Magnetization curves of an Ising model on the checkerboard lattice, with J₁, J₂, J₂′, J₃ and J₅

The infinite checkerboard lattice consists of the integer points (x, y) with x + y odd, with metric R² = x² + y². Only symmetries that also keep the grid of points with x and y both even count. Each site has a spin σ = ±1, and H = Σ J σᵢσⱼ, counting each pair once, with couplings labelled by symmetry class.

class | R² | example | pairs per site
1 | 2 | (1,0) to (0,1) | 2
2 | 4 | (−1,0) to (1,0) | 1
2′ | 4 | (0,1) to (2,1) | 1
3 | 8 | (−1,0) to (1,2) | 2
5 | 16 | (−3,0) to (1,0) | 1

Bound the least energy per site E₀ at each magnetization M from 0 to 1, for (J₁, J₂, J₂′, J₃, J₅) = (6, −2, 2, 1, 1), (10, 1, 5, 2, 1), (8, 2, −3, 1, 2) and (12, 11, −11, 11, 11).

With spatial averages M = ⟨σ⟩ and C = ⟨σᵢσⱼ⟩, the energy per site is E = 2J₁C₁ + J₂C₂ + J₂′C₂′ + 2J₃C₃ + J₅C₅. An inequality that holds in every state of a small cluster can be averaged over all the cluster's symmetry images. That makes it a linear constraint on these moments in any configuration, periodic or not. Below, a, b, c, … are the values on a cluster's sites, in order, and brackets give the classes of their pairs. Coexisting domains of two structures attain the chord between their points (M, E). Kanamori's method proves a chord to be E₀ by writing E minus the chord as a sum of nonnegative terms.

For (6, −2, 2, 1, 1), E = 12C₁ − 2C₂ + 2C₂′ + 2C₃ + C₅. A search of periodic cells suggests these structures, with moments (M, C₁, C₂, C₂′, C₃, C₅):
I: σ = −1 only where x ≡ 0 mod 2 (2-site cell); (0, −1, 1, 1, 1, 1); E = −9
II: σ = −1 only where y ≡ 0, 3, 5 mod 8 (8-site cell); (1/4, −1/2, 1/2, 1/2, 0, 0); E = −6
III: σ = −1 only where y ≡ 0 mod 4 (4-site cell); (1/2, 0, 1, 0, 0, 1); E = −1
IV: σ = +1 everywhere; (1, 1, 1, 1, 1, 1); E = 15

On the pair a (1,0), b (0,1) [in class 1], L₁ = ⟨(1−a)(1−b)⟩ = 1 − 2M + C₁ ≥ 0.
On the straight row a (−1,0), b (1,0), c (3,0) [ab, bc in class 2; ac in 5], ⟨(a−b+c)²⟩ = 3 − 4C₂ + 2C₅ ≥ 1, as the sum is odd, so L₂ = 1 − 2C₂ + C₅ ≥ 0.
On (0,−1), (1,0), (2,1) [ab, bc in 1; ac in 3], (a+b+c)² ≥ 1 gives L₃ = 1 + 2C₁ + C₃ ≥ 0.
On the square a (1,0), b (0,1), c (2,1), d (1,2) [ab, ac, bd, cd in 1; ad, bc in 2′], ⟨(a+b+c+d−1)²⟩ = 5 − 8M + 8C₁ + 4C₂′ ≥ 1, so L₄ = 1 − 2M + 2C₁ + C₂′ ≥ 0.
Chord I–II is exact, as E − (12M − 9) = 4L₁ + L₂ + 2L₃ + 2L₄ ≥ 0.
On a (−1,0), b (1,0), c (3,0), d (1,2) [ab, bc in 2; bd in 2′; ad, cd in 3; ac in 5], ⟨(a−b+c+d−1)²⟩ = 5 − 4M − 4C₂ − 2C₂′ + 4C₃ + 2C₅ ≥ 1, so L₅ = 2 − 2M − 2C₂ − C₂′ + 2C₃ + C₅ ≥ 0.
Chord II–III is exact, as E − (20M − 11) = 6L₁ + 3L₄ + L₅ ≥ 0.
On (0,1), (2,1) [in class 2′], L₆ = ⟨(1−a)(1−b)⟩ = 1 − 2M + C₂′ ≥ 0.
Chord III–IV is exact, as E − (32M − 17) = 12L₁ + L₅ + 3L₆ ≥ 0.

So in a field, with energy E − hM, M = 0 for 0 < h < 12, M = 1/4 for 12 < h < 20, M = 1/2 for 20 < h < 32 and M = 1 for h > 32. A linear program at fixed M also bounds E₀, starting from the range that the one-site moment leaves each term alone (Fréchet's inequalities). The table gives its bound at the M of I, II and III as larger clusters are admitted, and the worst gap there, relative to the 9 by which I beats a random arrangement with the same M, which has E = 0.

M | 0 | 1/4 | 1/2 | gap
each term alone (Fréchet) | −19 | −21/2 | −2 | 111%
plus L on ≤ 3 sites | −13 | −8 | −1 | 44%
plus L on ≤ 4 sites | −9 | −6 | −1 | 0

For (10, 1, 5, 2, 1), E = 20C₁ + C₂ + 5C₂′ + 4C₃ + C₅. The candidates are:
V: σ = −1 only where 3x + y ≡ 1, 3 mod 8 (8-site cell); (0, −1/2, 0, 0, 0, −1); E = −11
VI: σ = −1 only where y ≡ 0 mod 3 (6-site cell); (1/3, −1/3, 1/3, 1/3, −1/3, 1/3); E = −17/3
VII: σ = −1 only at (0,−1), (3,0), (0,1), (1,4), with periods (4,4), (4,−4) (16-site 2√2×2√2 cell); (1/2, 0, 1/2, 0, 0, 0); E = 1/2
VIII: σ = −1 only where 2x − y ≡ 0 mod 5 (10-site √5×√5 cell); (3/5, 1/5, 1/5, 1/5, 1/5, 1/5); E = 31/5
IV: M = 1, E = 31

On the square a (0,−1), b (−1,0), c (1,0), d (0,1) [ab, ac, bd, cd in 1; ad, bc in 2], ⟨(a+b+c+d−1)²⟩ = 5 − 8M + 8C₁ + 4C₂ ≥ 1, so L₇ = 1 − 2M + 2C₁ + C₂ ≥ 0.
On a (−1,0), b (1,0), c (3,0), d (0,1), e (2,1), f (1,2), add these lines, whose means follow the arrows:
  −(a + b + c + d + e + f) → −6M
  ad + bd + be + ce + df + ef → 6C₁
  bf → C₂′
  af + cf → 2C₃
  ac → C₅
Over 2⁶ states the least sum is −4, so L₈ = 4 − 6M + 6C₁ + C₂′ + 2C₃ + C₅ ≥ 0.
Chord V–VI is exact, as E − (16M − 11) = 2L₃ + 4L₄ + L₇ + L₈ ≥ 0.
On the centred square a (0,−1), b (2,−1), c (1,0), d (0,1), e (2,1) [ac, bc, cd, ce in 1; ad, be in 2; ab, de in 2′; ae, bd in 3], ⟨(a+b+c+d+e−2)²⟩ = 9 − 20M + 8C₁ + 4C₂ + 4C₂′ + 4C₃ ≥ 1, so L₉ = 2 − 5M + 2C₁ + C₂ + C₂′ + C₃ ≥ 0.
On a (−1,0), b (1,0), c (3,0), d (0,1), e (−1,2), f (1,2), add:
  −(b + c) − 2(a + d + e + f) → −10M
  ad + bd + de + df → 4C₁
  ef − bc → 0, in class 2
  ae → C₂′
  af + be + cf → 3C₃
  ac → C₅
Over 2⁶ states the least sum is −5, so L₁₀ = 5 − 10M + 4C₁ + C₂′ + 3C₃ + C₅ ≥ 0.
Chord VI–VII is exact, as E − (37M − 18) = 8L₁ + 3L₄ + L₉ + L₁₀ ≥ 0.
On (−3,0), (1,0) [in class 5], L₁₁ = ⟨(1−a)(1−b)⟩ = 1 − 2M + C₅ ≥ 0.
On (−1,0), (1,2) [in class 3], L₁₂ = ⟨(1−a)(1−b)⟩ = 1 − 2M + C₃ ≥ 0.
Chord VII–VIII is exact, as E − (57M − 28) = 18L₁ + 4L₆ + L₉ + L₁₁ + 3L₁₂ ≥ 0.
On (−1,0), (1,0) [in class 2], L₁₃ = ⟨(1−a)(1−b)⟩ = 1 − 2M + C₂ ≥ 0.
Chord VIII–IV is exact, as E − (62M − 31) = 20L₁ + 5L₆ + L₁₁ + 4L₁₂ + L₁₃ ≥ 0.
So M = 0 for 0 < h < 16, M = 1/3 for 16 < h < 37, M = 1/2 for 37 < h < 57, M = 3/5 for 57 < h < 62 and M = 1 for h > 62. At M = 0 the linear program's bound, with Fréchet's inequalities always kept, drops from −11 to −13 without L₃, −19 without L₄ and −13 without L₇. No other single L matters there.

For (8, 2, −3, 1, 2), E = 16C₁ + 2C₂ − 3C₂′ + 2C₃ + 2C₅. The candidates are:
I: M = 0, E = −13
II: M = 1/4, E = −17/2
IX: σ = −1 only at (1,−4), (−2,−1), (0,−1), (2,−1), (5,0), (−2,1), (0,1), (2,1), (5,2), (−1,4), (1,4), (1,6), with periods (6,6), (6,−6) (36-site 3√2×3√2 cell); (1/3, −1/3, 1/3, 5/9, 1/9, −1/3); E = −61/9
X: σ = −1 only where 3x + 2y ≡ 0, 3, 6, 9, 12, 18 mod 24 (24-site cell); (1/2, 0, 1/6, 2/3, 0, 0); E = −5/3
XI: σ = −1 only at (0,1), (2,1), (4,1), (−1,4), with periods (6,0), (0,6) (18-site 3×3 cell); (5/9, 1/9, 1/9, 7/9, 1/9, 1/9); E = 1/9
XII: σ = −1 only where y ≡ 1 mod 6 (6-site cell); (2/3, 1/3, 1/3, 1, 1/3, 1/3); E = 13/3
IV: M = 1, E = 19

On (1,0), (−2,1), (0,1) [ac in 1; bc in 2′; ab in a further class 4, with R² = 10], (a−b+c)² ≥ 1 gives 1 + C₁ − C₂′ − C₄ ≥ 0. On the parallelogram a (0,−1), b (−1,0), c (3,0), d (2,1) [ab, cd in 1; ad in 3; ac, bd in 4; bc in 5], ⟨(a+b+c+d−1)²⟩ = 5 − 8M + 4C₁ + 2C₃ + 2C₅ + 4C₄ ≥ 1, so 2 − 4M + 2C₁ + C₃ + C₅ + 2C₄ ≥ 0. Adding these two with weights 2 and 1 cancels C₄ and leaves L₁₄ = 4 − 4M + 4C₁ − 2C₂′ + C₃ + C₅ ≥ 0.
Chord I–II is exact, as E − (18M − 13) = 3L₁ + (1/2)L₂ + (1/2)L₃ + 3L₇ + (3/2)L₁₄ ≥ 0.
Chord II–IX is exact, as E − ((62/3)M − 41/3) = 4L₁ + (1/3)L₂ + (1/3)L₅ + (10/3)L₇ + (4/3)L₁₄ ≥ 0.
On a (0,−1), b (−1,0), c (1,0), d (3,0), e (0,1), f (2,1), add:
  −2(a + b + c + d + f) → −10M
  2df + ab + ac + be + cf → 6C₁
  bc + cd → 2C₂
  −2ef → −2C₂′
  af → C₃
  bd → C₅
  ad − de → 0, in class 4
Over 2⁶ states the least sum is −6, so L₁₅ = 6 − 10M + 6C₁ + 2C₂ − 2C₂′ + C₃ + C₅ ≥ 0.
Chord IX–X is exact, as E − ((92/3)M − 17) = 8L₁ + (1/3)L₅ + (1/3)L₁₁ + (4/3)L₁₅ ≥ 0.
On a (0,−1), b (2,−1), c (−1,0), d (1,0), e (3,0), f (0,1), g (2,1), k (−1,2), l (1,2), m (0,3), add:
  −(b + g + k + l) − 2(a + c + d + f) − 3(e + m) → −18M
  2ac + ad + be + cf + df + eg + km + lm → 9C₁
  −(dl + fg) − 2(ab + ck) → −6C₂′
  bf + dk + el + gm → 4C₃
  am + ce → 2C₅
  em − bk → 0, in a further class 6, with R² = 18
Over 2¹⁰ states the least sum is −13, so L₁₆ = 13 − 18M + 9C₁ − 6C₂′ + 4C₃ + 2C₅ ≥ 0.
Chord X–XI is exact, as E − (32M − 53/3) = (17/2)L₁ + (2/3)L₁₁ + (1/3)L₁₂ + L₁₅ + (1/6)L₁₆ ≥ 0.
Chord XI–XII is exact, as E − (38M − 21) = (23/2)L₁ + L₁₁ + 2L₁₃ + (1/2)L₁₆ ≥ 0.
Chord XII–IV is exact, as E − (44M − 25) = 16L₁ + 2L₁₁ + 2L₁₂ + 2L₁₃ + 3(1 − C₂′) ≥ 0.
So M = 0 for 0 < h < 18, M = 1/4 for 18 < h < 62/3, M = 1/3 for 62/3 < h < 92/3, M = 1/2 for 92/3 < h < 32, M = 5/9 for 32 < h < 38, M = 2/3 for 38 < h < 44 and M = 1 for h > 44. At M = 0 the linear program's bound drops from −13 to −15 without L₇. No other single L matters there.

For (12, 11, −11, 11, 11), E = 24C₁ + 11C₂ − 11C₂′ + 22C₃ + 11C₅. The candidates are:
XIII: σ = −1 only at (1,0), (0,1), (2,1), (1,2), with periods (4,0), (0,4) (8-site 2×2 cell); (0, 0, −1, 1, −1, 1); E = −33
XIV: σ = −1 only where 3x + 2y ≡ 0, 1, 5, 6, 9 mod 12 (12-site cell); (1/6, 0, −2/3, 1, −2/3, 1/3); E = −88/3
XV: σ = −1 only at (1,0), (0,1), (2,1), (4,1), (1,2), (1,4), with periods (6,0), (0,6) (18-site 3×3 cell); (1/3, 1/9, −1/3, 1, −1/3, −1/3); E = −23
XI: M = 5/9, E = −1
XII: M = 2/3, E = 35/3
IV: M = 1, E = 57

On (−1,0), (1,0), (1,2) [ab in 2; bc in 2′; ac in 3], (a−b+c)² ≥ 1 gives L₁₇ = 1 − C₂ − C₂′ + C₃ ≥ 0.
On (−1,0), (3,0), (1,2) [ac, bc in 3; ab in 5], (a+b+c)² ≥ 1 gives L₁₈ = 1 + 2C₃ + C₅ ≥ 0.
On the sites of L₁₅, add:
  −(a + b + d + f) − 2c → −6M
  2(ac + df) + ab + be + ce + cf → 8C₁
  2(bc + cd) + ae → 5C₂
  −2ef → −2C₂′
  bd → C₅
  ad − de → 0, in class 4
Over 2⁶ states the least sum is −6, so L₁₉ = 6 − 6M + 8C₁ + 5C₂ − 2C₂′ + C₅ ≥ 0.
Chord XIII–XIV is exact, as E − (22M − 33) = 8L₇ + 2L₁₇ + 10L₁₈ + L₁₉ + 7(1 − C₂′) ≥ 0.
On the sites of L₅, ⟨(a+b+c+d−1)²⟩ = 5 − 8M + 4C₂ + 2C₂′ + 4C₃ + 2C₅ ≥ 1, so L₂₀ = 2 − 4M + 2C₂ + C₂′ + 2C₃ + C₅ ≥ 0.
On the sites of L₁₆, add:
  −(a + c + e + g + l + m) → −6M
  2ac + ad + be + cf + eg + gl + km + lm → 9C₁
  −(dl + fg) − 2(ab + ck) → −6C₂′
  ag + cl + el + gm → 4C₃
  am + ce → 2C₅
  em − bk → 0, in class 6
Over 2¹⁰ states the least sum is −9, so L₂₁ = 9 − 6M + 9C₁ − 6C₂′ + 4C₃ + 2C₅ ≥ 0.
Chord XIV–XV is exact, as E − (38M − 107/3) = L₁₃ + (2/3)L₁₈ + 5L₂₀ + (8/3)L₂₁ ≥ 0.
Chord XV–XI is exact, as E − (99M − 56) = (13/2)L₁₁ + (31/2)L₁₂ + 6L₁₃ + (5/2)L₁₅ + L₁₆ ≥ 0.
Chord XI–XII is exact, as E − (114M − 193/3) = (15/2)L₁ + (22/3)L₁₁ + (44/3)L₁₂ + 11L₁₃ + (11/6)L₁₆ ≥ 0.
Chord XII–IV is exact, as E − (136M − 79) = 24L₁ + 11L₁₁ + 22L₁₂ + 11L₁₃ + 11(1 − C₂′) ≥ 0.
So M = 0 for 0 < h < 22, M = 1/6 for 22 < h < 38, M = 1/3 for 38 < h < 99, M = 5/9 for 99 < h < 114, M = 2/3 for 114 < h < 136 and M = 1 for h > 136. At M = 0 the linear program's bound drops from −33 to −215/6 without L₁₈ and −299/9 without L₁₉. No other single L matters there.

The searches whose results were kept took 0.9 s.